Casimir bounds for Ni₁₆ as a pair of 8-rings joined by one bond

All 16 sites are Ni²⁺ (s = 1). H = Σ J Sᵢ·Sⱼ over 17 bonds (model values, cm⁻¹):
J = 10 on 1–2, 1–8, 2–3, 3–4, 4–5, 5–6, 6–7, 7–8, 9–10, 9–16, 10–11, 11–12, 12–13, 13–14, 14–15, 15–16
J = 8 on 1–9
Bound E₀, the lowest of its 4.3×10⁷ energies, by splitting H into solvable pieces.

Bounds are rounded outwards (lower ones down, upper ones up). Gaps, the slack and its shares come from the printed numbers.

If H is a sum of pieces, E₀ is at least the sum of their lowest eigenvalues. S(A) sums the spins on the sites A, so S(A)² = Σ s(s+1) + 2Σ Sᵢ·Sⱼ. Two such spins of sizes a and b, coupled to c (written a ⊗ b → c), have S(A)·S(B) = [c(c+1) − a(a+1) − b(b+1)]/2. Images are under the 8 symmetries generated by (10 16)(11 15)(12 14), (2 8)(3 7)(4 6) and (1 9)(2 10)(3 11)(4 12)(5 13)(6 14)(7 15)(8 16).

Minimizing each bond, E₀ ≥ −16×10×1×(1 + 1) − 8×1×(1 + 1) = −336. That would need S₁·S(2,8,9) = −3×2 = −6, below its minimum −4.

A star is a site with some of its neighbours. A linear program shares the couplings among stars:
  4 S₁·S(2,8,9) ≥ −4×1×(3 + 1) = −16; likewise S₉·S(1,10,16)
  6 S₁·S(2,8) ≥ −6×1×(2 + 1) = −18; likewise S₉·S(10,16)
  10 S₃·S(2,4) ≥ −10×1×(2 + 1) = −30; likewise S₇·S(6,8), S₁₁·S(10,12) and S₁₅·S(14,16)
  10 S₅·S(4,6) ≥ −10×1×(2 + 1) = −30; likewise S₁₃·S(12,14)
Pairs in several pieces get their full J: 6 + 4 = 10 on 1–2; 2×4 = 8 on 1–9 (and pairs equivalent by symmetry). So E₀ ≥ −2×16 − 2×18 − 4×30 − 2×30 = −248.

Any state's mean energy bounds E₀ from above. A collinear state with 2, 4, 6, 8, 9, 11, 13, 15 down satisfies every bond and gives −16×10 − 8 = −168. In a coupled state Sᵢ acts as gᵢS(A) (projection theorem), with g = 1 at first. Joining A to B adds the energy K times the product S(A)·S(B), where K = Σ J gᵢgⱼ over the bonds between them:
  Align S(1,3) to 2: g = 1/2.
  Align S(6,8) to 2: g = 1/2.
  Align S(11,13) to 2: g = 1/2.
  Align S(14,16) to 2: g = 1/2.
  S(14,16) with S₁₅, 2 ⊗ 1 → 1: product (2 − 6 − 2)/2 = −3, K = 2×10×(1/2) = 10, energy −30; g scales by (6 − 3)/2 = 3/2 and −1/2.
  S(1,3) with S₂, 2 ⊗ 1 → 1: product (2 − 6 − 2)/2 = −3, K = 2×10×(1/2) = 10, energy −30; g scales by (6 − 3)/2 = 3/2 and −1/2.
  S₁₀ with S(14,15,16), 1 ⊗ 1 → 2: product (6 − 2 − 2)/2 = 1, K = 0, energy 0; g scales by 1/2 and 1/2.
  S₉ with S(10,14,15,16), 1 ⊗ 2 → 1: product (2 − 2 − 6)/2 = −3, K = 10×(1/2) + 10×(3/8) = 8.75, energy −26.25; g scales by (2 − 3)/2 = −1/2 and 3/2.
  S(9,10,14,15,16) with S₁₂, 1 ⊗ 1 → 2: product (6 − 2 − 2)/2 = 1, K = 0, energy 0; g scales by 1/2 and 1/2.
  S(6,8) with S₇, 2 ⊗ 1 → 1: product (2 − 6 − 2)/2 = −3, K = 2×10×(1/2) = 10, energy −30; g scales by (6 − 3)/2 = 3/2 and −1/2.
  S₄ with S(6,7,8), 1 ⊗ 1 → 2: product (6 − 2 − 2)/2 = 1, K = 0, energy 0; g scales by 1/2 and 1/2.
  S(9,10,12,14,15,16) with S(11,13), 2 ⊗ 2 → 0: product (0 − 6 − 6)/2 = −6, K = 10×(3/8)×(1/2) + 2×10×(1/2)×(1/2) + 10×(9/32)×(1/2) = 265/32, energy −49.6875.
  S(1,2,3) with S₅, 1 ⊗ 1 → 2: product (6 − 2 − 2)/2 = 1, K = 0, energy 0; g scales by 1/2 and 1/2.
  S(1,2,3,5) with S(4,6,7,8), 2 ⊗ 2 → 0: product (0 − 6 − 6)/2 = −6, K = 10×(3/8)×(3/8) + 2×10×(3/8)×(1/2) + 10×(1/2)×(1/2) = 245/32, energy −45.9375.
So E₀ ≤ −3×30 − 26.25 − 49.6875 − 45.9375 = −211.875, with S = 0.

method | certified E₀ | relative gap to −230.57
17 bonds | ≥ −336.00 | 46%
+ 22 stars | ≥ −248.00 | 7.6%
+ mixtures of S(A)², S(B)², S(A)·S(B) on pairs, ≤ 6 connected sites, stars or bicliques (0.1 s) | ≥ −248.00 | 7.6%
SDP, ⟨O†O⟩ ≥ 0 for O linear in the spins (31 moments, <0.1 s) | ≥ −336.01 | 46%
SDP, O quadratic (1283 moments, 2 s) | ≥ −233.43 | 1.2%
collinear | ≤ −168.00 | 27%
coupled | ≤ −211.87 | 8.1%
matrix-product state (80 multiplets kept, S = 0, 1 s) | ≤ −230.57 | 0

Uncertified ⟨Sᵢ·Sⱼ⟩, averaged over images, in the matrix-product state (coupled state in brackets): −1.336 (−1.242) on 1–2, −0.887 (0.000) on 1–9, −1.428 (−1.406) on 2–3, −1.408 (−1.406) on 3–4, −1.415 (−1.242) on 4–5. The last split's slack, −230.57 + 248 = 17.43, divides among its pieces by how far their means in that state (from unrounded correlations) exceed their minima:
piece | mean | minimum | share with images
10 S₃·S(2,4) | −28.36 | −30 | 38%
6 S₁·S(2,8) | −16.03 | −18 | 23%
4 S₁·S(2,8,9) | −14.24 | −16 | 20%
10 S₅·S(4,6) | −28.3 | −30 | 20%
Rounding makes the shares total 101%.